Completing the square for a quadratic-plus-quartic potential in five dimensions

(a) A particle in five dimensions has H = −∇² + V with V = r⁴/2 − 4r² (ħ²/2m = 1). E₀ is its lowest energy. Bound E₀ from below by factorizing H, and from above by a trial state.
(b) As in (a), with V = 4r⁴ − 4r².
(c) As in (a), with V = 9r⁴ − 4r².

Bounds are rounded outwards (lower ones down, upper ones up). Gaps, and the percentages by which bounds miss, come from the rounded numbers as printed.

(a) The ground state has no node, so work among radial states. Here ∇²ψ = ψ″ + 4ψ′/r, with weight r⁴.

For real W(r), integrating ‖ψ′ + Wψ‖² by parts gives H = A†A + U, with A = d/dr + W and U = V + div W − W², where div W = W′ + 4W/r (it is enough to treat ψ that vanish near r = 0). As A†A ≥ 0, E₀ ≥ inf U, and a number lies under U if the difference can be written with no negative term.

With W = ar², U = (1/2 − a²)r⁴ − 4r² + 6ar, and inf U is largest near a = 0.319. For W = r²/4,
  div W = 3r/2 and W² = r⁴/16
  U = 7r⁴/16 − 4r² + 3r/2
  U + 121/20 = 7r⁴/16 − 4r² + 3r/2 + 121/20 = r(r − 2)²(7r/16 + 7/4) + (5/4)(r − 11/5)² ≥ 0
so E₀ ≥ −121/20 = −6.05.

With W = br² + ar, U = (1/2 − b²)r⁴ − 2abr³ − (a² + 4)r² + 6br + 5a, and inf U is largest near a = −0.849 and b = 0.707. For W = 7r²/10 − 17r/20,
  div W = 21r/5 − 17/4 and W² = 49r⁴/100 − 119r³/100 + 289r²/400
  U = r⁴/100 + 119r³/100 − 1889r²/400 + 21r/5 − 17/4
  U + 203/40 = (r − 2)²(r²/100 + 123r/100 + 9/400) + (27/200)(r − 7/3)² ≥ 0
so E₀ ≥ −203/40 > −5.08.

Upper bound. The mean energy of any trial state is at least E₀. Take ψ = φ = r^(7/2) e^(−3r²/4), so that ψ′/φ = 7/(2r) − 3r/2. Averaging over the normalized φ², ⟨rⁿ⁺²⟩/⟨rⁿ⟩ = (n + 12)/3, so ⟨1/r²⟩ = 3/10, ⟨r²⟩ = 4 and ⟨r⁴⟩ = 56/3. Then
  kinetic = ⟨9r²/4 − 21/2 + 49/(4r²)⟩ = 9 − 21/2 + 147/40 = 87/40
  potential = ⟨r⁴/2 − 4r²⟩ = 28/3 − 16 = −20/3
and E₀ ≤ 87/40 − 20/3 = −539/120 < −4.49.

So −5.08 ≤ E₀ ≤ −4.49, a gap of 17% of the zero-point energy (3.39). Numerically (uncertified) E₀ ≈ −4.607. On the same scale the lower bounds −6.05 and −5.08 miss it by 43% and 14%, and the upper by 3.5%. In the numerical state, and for the last W, ⟨A†A⟩ makes up 6% of E₀ + 203/40 and ⟨U + 203/40⟩ the other 94%.

(b) With W = ar, U = 4r⁴ − (a² + 4)r² + 5a, and inf U is largest near a = 2.23. For W = 2r,
  div W = 10 and W² = 4r²
  U = 4r⁴ − 8r² + 10
  U − 6 = 4r⁴ − 8r² + 4 = 4(r² − 1)² ≥ 0
so E₀ ≥ 6.

Upper bound. The state ψ = e^(−ar²/2) has ⟨rⁿ⁺²⟩/⟨rⁿ⟩ = (n + 5)/(2a), and kinetic energy 5a/2. So ⟨H⟩ = 5a/2 + 35/a² − 10/a, which has a minimum near a = 2.60, and a = 5/2 gives E₀ ≤ 25/4 + 28/5 − 4 = 157/20 = 7.85.

A more flexible state does better. Take ψ = (1 + 2r²)φ with φ = e^(−15r²/8), so that ψ′/φ = r/4 − 15r³/2. Averaging over the normalized φ², ⟨rⁿ⁺²⟩/⟨rⁿ⟩ = 2(n + 5)/15, so ⟨r²⟩ = 2/3, ⟨r⁴⟩ = 28/45, ⟨r⁶⟩ = 56/75 and ⟨r⁸⟩ = 1232/1125. Then
  norm = ⟨4r⁴ + 4r² + 1⟩ = 112/45 + 8/3 + 1 = 277/45
  kinetic = ⟨225r⁶/4 − 15r⁴/4 + r²/16⟩ = 42 − 7/3 + 1/24 = 953/24
  potential = ⟨16r⁸ − 12r⁴ − 4r²⟩ = 19712/1125 − 112/15 − 8/3 = 8312/1125
and E₀ ≤ (953/24 + 8312/1125)/(277/45) < 7.652.

So 6.000 ≤ E₀ ≤ 7.652, a gap of 19% of the zero-point energy (8.63). Numerically (uncertified) E₀ ≈ 7.6265. On the same scale the lower bound misses it by 19%, and the upper bounds 7.850 and 7.652 by 2.6% and 0.30%. In the numerical state, ⟨A†A⟩ makes up 25% of E₀ − 6 and ⟨U − 6⟩ the other 75%.

(c) With W = ar, U = 9r⁴ − (a² + 4)r² + 5a, and inf U is largest near a = 3.18. For W = 3r,
  div W = 15 and W² = 9r²
  U = 9r⁴ − 13r² + 15
  U − 371/36 = 9r⁴ − 13r² + 169/36 = 9(r² − 13/18)² ≥ 0
so E₀ ≥ 371/36 > 10.305.

With W = br² + a, U = (9 − b²)r⁴ − (2ab + 4)r² + 6br − a² + 4a/r, and inf U is largest near a = 0.784 and b = 2.87. For W = 23r²/8 + 31/40,
  div W = 69r/4 + 31/(10r) and W² = 529r⁴/64 + 713r²/160 + 961/1600
  U = 47r⁴/64 − 1353r²/160 + 69r/4 − 961/1600 + 31/(10r)
  r(U − 298/25) = 47r⁵/64 − 1353r³/160 + 69r²/4 − 20033r/1600 + 31/10 = (r − 2/3)²[(r − 3/2)²(47r/64 + 563/192) + (1/4)(r − 2/3)² + r/1280 + 401/34560] + (1/8)(r − 19/20)² + 67r/129600 + 277/777600 ≥ 0
so E₀ ≥ 298/25 = 11.92.

Upper bound. The state ψ = e^(−ar²/2) has ⟨rⁿ⁺²⟩/⟨rⁿ⟩ = (n + 5)/(2a), and kinetic energy 5a/2. So ⟨H⟩ = 5a/2 + 315/(4a²) − 10/a, which has a minimum near a = 3.64, and a = 7/2 gives E₀ ≤ 35/4 + 45/7 − 20/7 = 345/28 < 12.322.

A more flexible state does better. Take ψ = (1 + 2r²)φ with φ = e^(−5r²/2), so that ψ′/φ = −10r³ − r. Averaging over the normalized φ², ⟨rⁿ⁺²⟩/⟨rⁿ⟩ = (n + 5)/10, so ⟨r²⟩ = 1/2, ⟨r⁴⟩ = 7/20, ⟨r⁶⟩ = 63/200 and ⟨r⁸⟩ = 693/2000. Then
  norm = ⟨4r⁴ + 4r² + 1⟩ = 7/5 + 2 + 1 = 22/5
  kinetic = ⟨100r⁶ + 20r⁴ + r²⟩ = 63/2 + 7 + 1/2 = 39
  potential = ⟨36r⁸ + 20r⁶ − 7r⁴ − 4r²⟩ = 6237/500 + 63/10 − 49/20 − 2 = 3581/250
and E₀ ≤ (39 + 3581/250)/(22/5) = 13331/1100 < 12.120.

So 11.920 ≤ E₀ ≤ 12.120, a gap of 1.6% of the zero-point energy (12.5). Numerically (uncertified) E₀ ≈ 12.0964. On the same scale the lower bounds 10.305 and 11.920 miss it by 14% and 1.4%, and the upper bounds 12.322 and 12.120 by 1.8% and 0.19%. In the numerical state, and for the last W, ⟨A†A⟩ makes up 3% of E₀ − 298/25 and ⟨U − 298/25⟩ the other 97%.